Density-matrix bounds for formic anhydride (C₂H₂O₃) as the C1–O1 bond stretches, (8e, 8o)

The model geometry is planar C2v, with these bond lengths in Å: C1–O1, C2–O3 1.18; C1–O2, C2–O2 1.36; C1–H1, C2–H2 1.10. Angles: C2–O2–C1 123°, O1–C1–O2 128°, H1–C1–O2 107°. Dihedral: C2–O2–C1–O1 0°. From there C1–O1 is set to r = 1.18, 1.4, 1.7, 2, 2.4 and 2.9 Å, the pieces moving rigidly. At each point H is the Coulomb Hamiltonian of 8 electrons in the 8 natural orbitals of a ¹A′ CASSCF/6-31G solution, with 15 inner orbitals (14 a′, 1 a″) kept full. This finite model is defined by its integrals in double precision, and its lower bounds say nothing about the continuum.

Orbitals at 1.18 Å (Cs labels; main atomic weights):
1 (a′): σ(C2–O2); O2 2p 54%, C2 2p 20%
2 (a′): σ(C1–O1); O1 2p 59%, C1 2p 19%
3 (a″): π(C1–O1); O1 2p 64%, C1 2p 34%
4 (a″): π(C2–O3); O3 2p 64%, C2 2p 33%
5 (a″): π*(C2–O3); C2 2p 48%, O3 2p 30%
6 (a″): π*(C1–O1, C1–O2); C1 2p 47%, O1 2p 26%
7 (a′): σ*(C1–O1); C1 2s 26%, C1 2p 25%, O1 2p 23%, non-valence 12%
8 (a′): σ*(C2–O2); C2 2p 33%, O2 2p 24%, C2 2s 22%

E(r) is H's lowest singlet eigenvalue, in millihartree (mEh) from −301.314 hartree. The correlation energy will mean its depth below the restricted Hartree–Fock solution of H that is reached from Φ, the closed-shell determinant of these orbitals with most weight in that state. How do the lower bounds hold up along this path, and do MP2 or coupled cluster fall below them?

Energy bounds are rounded outwards (lower ones down, upper ones up), and MP2, CCSD and CCSD(T) energies towards E. The bounds' gaps, and the percentages that follow, come from the printed numbers.

⟨H⟩ is linear in the one- and two-electron density matrices (the moments), so its minimum under conditions that every state obeys is a lower bound, here certified in interval arithmetic. The minimizing moments are called the optimum. With annihilators a, occupations n = a†a and their total N, ⟨B†B⟩ ≥ 0 for any linear combination B of monomials aa (D), a†a† (Q) or a†a (G). For aaa (T1) or a†aa (T2), the three-electron terms cancel in ⟨B†B + BB†⟩ ≥ 0. The moments are spin-invariant, and obey the sum rules ⟨X(N − 8)⟩ = ⟨XS_z⟩ = 0 for X = 1 or a†a.

Full CI gives the trial state Ψ (¹A′), which is numerically exact, so the gaps below are the lower bounds' own slack.
r | natural occupations | weight of Φ | correlation energy | E ≤
1.18 Å | 1.98 1.98 1.94 1.92 0.08 0.06 0.02 0.02 | 0.91 | 130 | −130.471
1.4 Å | 1.98 1.96 1.92 1.89 0.11 0.07 0.04 0.02 | 0.88 | 159 | −108.636
1.7 Å | 1.98 1.92 1.89 1.78 0.23 0.11 0.07 0.02 | 0.80 | 192 | −22.734
2 Å | 1.98 1.93 1.75 1.54 0.46 0.25 0.07 0.02 | 0.65 | 188 | 43.64
2.4 Å | 1.98 1.93 1.43 1.19 0.81 0.57 0.07 0.02 | 0.39 | 181 | 80.709
2.9 Å | 1.98 1.93 1.18 1.05 0.95 0.82 0.07 0.02 | 0.24 | 186 | 89.909

Lower bounds, with each gap as a share of the correlation energy:
r | DQ | DQG | DQG+T1 | DQG+T1+T2
1.18 Å | −1145 (780%) | −134.44 (3.1%) | −131.803 (1.0%) | −130.565 (0.072%)
1.4 Å | −1524 (890%) | −115.14 (4.1%) | −111.23 (1.6%) | −109.118 (0.30%)
1.7 Å | −1664 (855%) | −34.59 (6.2%) | −27.62 (2.5%) | −24.420 (0.88%)
2 Å | −1670 (912%) | 30.83 (6.8%) | 38.30 (2.8%) | 41.24 (1.3%)
2.4 Å | −1633 (947%) | 71.96 (4.8%) | 78.29 (1.3%) | 79.891 (0.45%)
2.9 Å | −1591 (904%) | 84.97 (2.7%) | 89.037 (0.47%) | 89.764 (0.078%)
mean seconds | 0.2 | 0.3 | 0.8 | 6.1

Next is the DQG optimum, uncertified. An eigenvalue is the least value of a condition's mean square over B with coefficients of norm 1 (– if above −10⁻⁵).
r | DQG gap | largest difference from Ψ's occupations | T1 eigenvalue | T2 eigenvalue | gap closed by T1
1.18 Å | 3.969 | 0.0043 | −0.0085 | −0.015 | 66%
1.4 Å | 6.504 | 0.012 | −0.0080 | −0.015 | 60%
1.7 Å | 11.856 | 0.013 | −0.018 | −0.025 | 59%
2 Å | 12.81 | 0.067 | −0.031 | −0.051 | 58%
2.4 Å | 8.749 | 0.044 | −0.041 | −0.071 | 72%
2.9 Å | 4.939 | 0.051 | −0.053 | −0.088 | 82%

At 1.18 Å, Ψ has the leading weights |22220000⟩ 0.914, |22202000⟩ 0.026, |22020200⟩ 0.014 (digits are occupations of that point's natural orbitals, in order). The DQG optimum violates T1, for example on orbitals 1 [σ(C2–O2)], 3 [π(C1–O1)] and 6 [π*(C1–O1, C1–O2)]. Take B₁ = a₃↓a₃↑a₁↑ and B₂ = a₆↓a₆↑a₁↑ (braces are anticommutators).
rounded mean of | Ψ | DQG
{B₁†, B₁} = n₁↑n₃↑n₃↓ + (1−n₁↑)(1−n₃↑)(1−n₃↓) = 1 − n₁↑ − n₃↑ − n₃↓ + n₁↑n₃↑ + n₁↑n₃↓ + n₃↑n₃↓ | 0.954 | 0.967
{B₂†, B₂} = n₁↑n₆↑n₆↓ + (1−n₁↑)(1−n₆↑)(1−n₆↓) | 0.024 | 0.011
{B₁†, B₂} = [n₁↑ + (1−n₁↑)]a†₃↑a†₃↓a₆↓a₆↑ = a†₃↑a†₃↓a₆↓a₆↑ | −0.119 | −0.121
In the last column the cross term's size exceeds the Cauchy–Schwarz limit √(0.967×0.011) = 0.103. For B = B₁ + 7B₂, ⟨B†B + BB†⟩ = 0.967 + 49×0.011 − 14×0.121 = −0.188, against 0.464 in Ψ. Alone, this 2×2 block gains next to nothing.

That optimum also violates T2, for example on orbitals 3 [π(C1–O1)], 6 [π*(C1–O1, C1–O2)] and 8 [σ*(C2–O2)]. Take B₁ = a†₈↓a₃↓a₃↑ and B₂ = a†₈↓a₆↓a₆↑.
rounded mean of | Ψ | DQG
{B₁†, B₁} = n₃↑n₃↓(1−n₈↓) + (1−n₃↑)(1−n₃↓)n₈↓ = n₈↓ + n₃↑n₃↓ − n₃↑n₈↓ − n₃↓n₈↓ | 0.954 | 0.967
{B₂†, B₂} = n₆↑n₆↓(1−n₈↓) + (1−n₆↑)(1−n₆↓)n₈↓ | 0.025 | 0.011
{B₁†, B₂} = [(1−n₈↓) + n₈↓]a†₃↑a†₃↓a₆↓a₆↑ = a†₃↑a†₃↓a₆↓a₆↑ | −0.119 | −0.121
In the last column the cross term's size exceeds the Cauchy–Schwarz limit √(0.967×0.011) = 0.103. For B = B₁ + 7B₂, ⟨B†B + BB†⟩ = 0.967 + 49×0.011 − 14×0.121 = −0.188, against 0.513 in Ψ. Alone, this 2×2 block gains next to nothing.

At 2 Å, where the DQG gap is largest in mEh, Ψ has the leading weights |22220000⟩ 0.650, |22202000⟩ 0.144, |22111100⟩ 0.072. The DQG optimum violates T2, for example on orbitals 3 [σ(C1–O1)], 4 [π(C1–O1)], 5 [π*(C1–O1)] and 6 [σ*(C1–O1)]. Take B₁ = a†₃↓a₄↑a₃↑ and B₂ = a†₅↓a₆↑a₃↑.
rounded mean of | Ψ | DQG
{B₁†, B₁} = n₃↑(1−n₃↓)n₄↑ + (1−n₃↑)n₃↓(1−n₄↑) = n₃↓ − n₃↑n₃↓ + n₃↑n₄↑ − n₃↓n₄↑ | 0.002 | 0.001
{B₂†, B₂} = n₃↑(1−n₅↓)n₆↑ + (1−n₃↑)n₅↓(1−n₆↑) | 0.003 | −0.005
{B₁†, B₂} = [n₃↑ + (1−n₃↑)]a†₄↑a†₅↓a₆↑a₃↓ = a†₄↑a†₅↓a₆↑a₃↓ | 0.000 | 0.015
The last column's −0.005 for B₂ is already impossible, and the cross term makes it worse. For B = B₁ − B₂, ⟨B†B + BB†⟩ = 0.001 − 0.005 − 2×0.015 = −0.034, against 0.005 in Ψ. Alone, this 2×2 block gives E ≥ 32.34, closing 12% of the gap.

That optimum also violates T1, for example on orbitals 3 [σ(C1–O1)], 4 [π(C1–O1)], 5 [π*(C1–O1)] and 6 [σ*(C1–O1)]. Take B₁ = a₆↓a₆↑a₃↑ and B₂ = a₆↑a₅↑a₄↓.
rounded mean of | Ψ | DQG
{B₁†, B₁} = n₃↑n₆↑n₆↓ + (1−n₃↑)(1−n₆↑)(1−n₆↓) = 1 − n₃↑ − n₆↑ − n₆↓ + n₃↑n₆↑ + n₃↑n₆↓ + n₆↑n₆↓ | 0.003 | 0.000
{B₂†, B₂} = n₄↓n₅↑n₆↑ + (1−n₄↓)(1−n₅↑)(1−n₆↑) | 0.002 | −0.005
{B₁†, B₂} = −[n₆↑ + (1−n₆↑)]a†₃↑a†₆↓a₅↑a₄↓ = −a†₃↑a†₆↓a₅↑a₄↓ | 0.000 | −0.015
The last column's −0.005 for B₂ is already impossible, and the cross term makes it worse. For B = B₁ + B₂, ⟨B†B + BB†⟩ = 0.000 − 0.005 − 2×0.015 = −0.035, against 0.005 in Ψ. Alone, this 2×2 block gives E ≥ 32.23, closing 11% of the gap.

At 2.9 Å, Ψ has the leading weights |22220000⟩ 0.244, |22111100⟩ 0.223, |22202000⟩ 0.209. The DQG optimum violates T2, for example on orbitals 3 [σ(C1–O1)], 4 [π(C1–O1)], 5 [π*(C1–O1)] and 6 [σ*(C1–O1)]. Take B₁ = a†₄↓a₅↑a₃↑ and B₂ = a†₃↓a₆↑a₃↑.
rounded mean of | Ψ | DQG
{B₁†, B₁} = n₃↑(1−n₄↓)n₅↑ + (1−n₃↑)n₄↓(1−n₅↑) = n₄↓ − n₃↑n₄↓ + n₃↑n₅↑ − n₄↓n₅↑ | 0.371 | 0.462
{B₂†, B₂} = n₃↑(1−n₃↓)n₆↑ + (1−n₃↑)n₃↓(1−n₆↑) | 0.155 | 0.032
{B₁†, B₂} = −[n₃↑ + (1−n₃↑)]a†₃↓a†₅↑a₆↑a₄↓ = −a†₃↓a†₅↑a₆↑a₄↓ | 0.239 | 0.177
In the last column the cross term's size exceeds the Cauchy–Schwarz limit √(0.462×0.032) = 0.122. For B = B₁ − 2B₂, ⟨B†B + BB†⟩ = 0.462 + 4×0.032 − 4×0.177 = −0.118, against 0.035 in Ψ. Alone, this 2×2 block, the better of two tried, gives E ≥ 85.18, closing 4.3% of the gap.

MP2, CCSD (iterated from the CISD amplitudes) and CCSD(T) are floating-point values for the same H, on the restricted Hartree–Fock solution that Φ relaxes to. A value below a lower bound is marked with the first rung that shows it. A – means that the method was not run, the reference being too poor, or did not converge. A ? means that the printed bounds do not decide. Unmarked values lie above E.
r | HOMO–LUMO gap (hartree) | MP2 | CCSD | CCSD(T)
1.18 Å | 0.76 | −97.2 | −129.96 | −130.18
1.4 Å | 0.62 | −71.5 | −106.6 | −107.65
1.7 Å | 0.49 | 55.6 | −13.2 | −23.51 ?
2 Å | 0.49 | 177.2 | 57.7 | 33.8 < DQG+T1
2.4 Å | 0.50 | 221.4 | – | –
2.9 Å | 0.49 | 238.1 | – | –
CCSD(T) is below this H's exact energy at 2 Å, by at least 41.24 − 33.8 = 7.44 mEh (4.0% of the correlation energy).

One point's lower bound and another's upper bound enclose E(2.9 Å) − E(1.18 Å), which the trial energies put at 220.38.
conditions | at least | at most | width over that
DQG | 84.97 − (−130.471) = 215.441 | 89.909 − (−134.44) = 224.349 | 4.0%
DQG+T1 | 89.037 − (−130.471) = 219.508 | 89.909 − (−131.803) = 221.712 | 1.0%
DQG+T1+T2 | 89.764 − (−130.471) = 220.235 | 89.909 − (−130.565) = 220.474 | 0.11%
DQG proves that 1.18 Å is the lowest of these points in this orbital space, whereas DQ cannot rule out 1.4 Å, 1.7 Å, 2 Å, 2.4 Å or 2.9 Å.